Ten impenetrable particles of unequal masses

Point particles of masses 1, 1, 3, 3, 4, 1, 3, 3, 3 and 2 keep that order in a hard box of length 1. H = −Σ(1/mᵢ)∂ᵢ², and ψ vanishes at every contact, so this is a billiard in a 10-simplex. Bound its ground energy E, in units of π².

Bounds are rounded outwards (lower ones down, upper ones up). Percentages come from the printed bounds.

Equal masses m are free fermions with E = 385/m, and adding mass lowers E, so 385/4 ≤ E ≤ 385.

Let s₀, …, s₁₀ be the gaps. Their product φ is positive, and its local energy Hφ/φ, whose minimum is a lower bound (Barta), is 2/(s₀s₁) + 2/(s₁s₂) + 2/(3s₂s₃) + 2/(3s₃s₄) + 1/(2s₄s₅) + 2/(s₅s₆) + 2/(3s₆s₇) + 2/(3s₇s₈) + 2/(3s₈s₉) + 1/(s₉s₁₀). Apply AM–GM with the weights (8, 6, 4, 5, 3, 8, 3, 5, 4, 7)/53. The resulting monomial is least at s = (8, 14, 10, 9, 8, 11, 11, 8, 9, 11, 7)/106, so π²E ≥ 8×53³/(6⁶·7⁷·8⁴⁰·9²¹·10¹⁰·11³³·12¹¹·14²¹·15¹⁰)^(1/53), or E ≥ 121.6.

Dropping the kinetic energy of every (k + 1)-th particle turns it into a wall that may stand anywhere. A block between walls costs e/length², and by Hölder the blocks together cost at least (Σ∛e)³. Unequal blocks are triangles and tetrahedra, certified by finite elements. Their e and all cube roots are rounded down.

k | frozen particles | blocks' masses and e | cost
1 | 1, 3, 5, 7, 9 | (1) 1; (3) 1/3; (1) 1; (3) 1/3; (2) 1/2 | (1 + 0.693 + 1 + 0.693 + 0.793)³ ≥ 72.98
1 | 2, 4, 6, 8, 10 | (1) 1; (3) 1/3; (4) 1/4; (3) 1/3; (3) 1/3 | (1 + 0.693 + 0.629 + 0.693 + 0.693)³ ≥ 50.98
2 | 1, 4, 7, 10 | (1, 3) 3.111; (4, 1) 2.812; (3, 3) 5/3 | (1.459 + 1.411 + 1.185)³ ≥ 66.67
2 | 2, 5, 8 | (1) 1; (3, 3) 5/3; (1, 3) 3.111; (3, 2) 2.062 | (1 + 1.185 + 1.459 + 1.272)³ ≥ 118.8
2 | 3, 6, 9 | (1, 1) 5; (3, 4) 1.450; (3, 3) 5/3; (2) 1/2 | (1.709 + 1.131 + 1.185 + 0.793)³ ≥ 111.8
3 | 1, 5, 9 | (1, 3, 3) 7.330; (1, 3, 3) 7.330; (2) 1/2 | (1.942 + 1.942 + 0.793)³ ≥ 102.3
3 | 2, 6, 10 | (1) 1; (3, 3, 4) 4.237; (3, 3, 3) 14/3 | (1 + 1.618 + 1.671)³ ≥ 78.89
3 | 3, 7 | (1, 1) 5; (3, 4, 1) 6.896; (3, 3, 2) 5.427 | (1.709 + 1.903 + 1.757)³ ≥ 154.7
3 | 4, 8 | (1, 1, 3) 10.12; (4, 1, 3) 6.515; (3, 2) 2.062 | (2.163 + 1.867 + 1.272)³ ≥ 149.0

Each particle moves in k of its k + 1 rows, so E ≥ 72.98 + 50.98 ≥ 123.9, E ≥ (66.67 + 118.8 + 111.8)/2 ≥ 148.6 and E ≥ (102.3 + 78.89 + 154.7 + 149.0)/3 ≥ 161.6. From above, try Πsᵃ, with a power a for each gap.

gap | adjacent Σ1/m | a | Σ(1/m)/(2a − 1) | mean s
s₀ | 1 | 3/2 | 1/2 | 4/41.5 = 0.096
s₁ | 1 + 1 = 2 | 7/4 | 4/5 | 4.5/41.5 = 0.108
s₂ | 1 + 1/3 = 4/3 | 3/2 | 2/3 | 4/41.5 = 0.096
s₃ | 1/3 + 1/3 = 2/3 | 5/4 | 4/9 | 3.5/41.5 = 0.084
s₄ | 1/3 + 1/4 = 7/12 | 5/4 | 7/18 | 3.5/41.5 = 0.084
s₅ | 1/4 + 1 = 5/4 | 3/2 | 5/8 | 4/41.5 = 0.096
s₆ | 1 + 1/3 = 4/3 | 3/2 | 2/3 | 4/41.5 = 0.096
s₇ | 1/3 + 1/3 = 2/3 | 5/4 | 4/9 | 3.5/41.5 = 0.084
s₈ | 1/3 + 1/3 = 2/3 | 5/4 | 4/9 | 3.5/41.5 = 0.084
s₉ | 1/3 + 1/2 = 5/6 | 5/4 | 5/9 | 3.5/41.5 = 0.084
s₁₀ | 1/2 | 5/4 | 1/3 | 3.5/41.5 = 0.084

With Σ(2a + 1) = 41.5 and the fourth column's sum, Dirichlet's integral gives π²E ≤ 40.5×39.5×(2113/360)/4. A polynomial factor improves on it:

degree | terms | E ≤ | excess over 161.6 | time
0 | 1 | 237.9 | 47% | 8 ms
1 | 11 | 234.5 | 45% | 8 ms
2 | 66 | 216.0 | 34% | 20 ms
3 | 286 | 211.4 | 31% | 0.2 s

So 161.6 ≤ E ≤ 211.4, where the lower bound is that of k = 3. The last trial state has the mean gaps (0.094, 0.117, 0.103, 0.082, 0.079, 0.100, 0.102, 0.082, 0.081, 0.086, 0.074).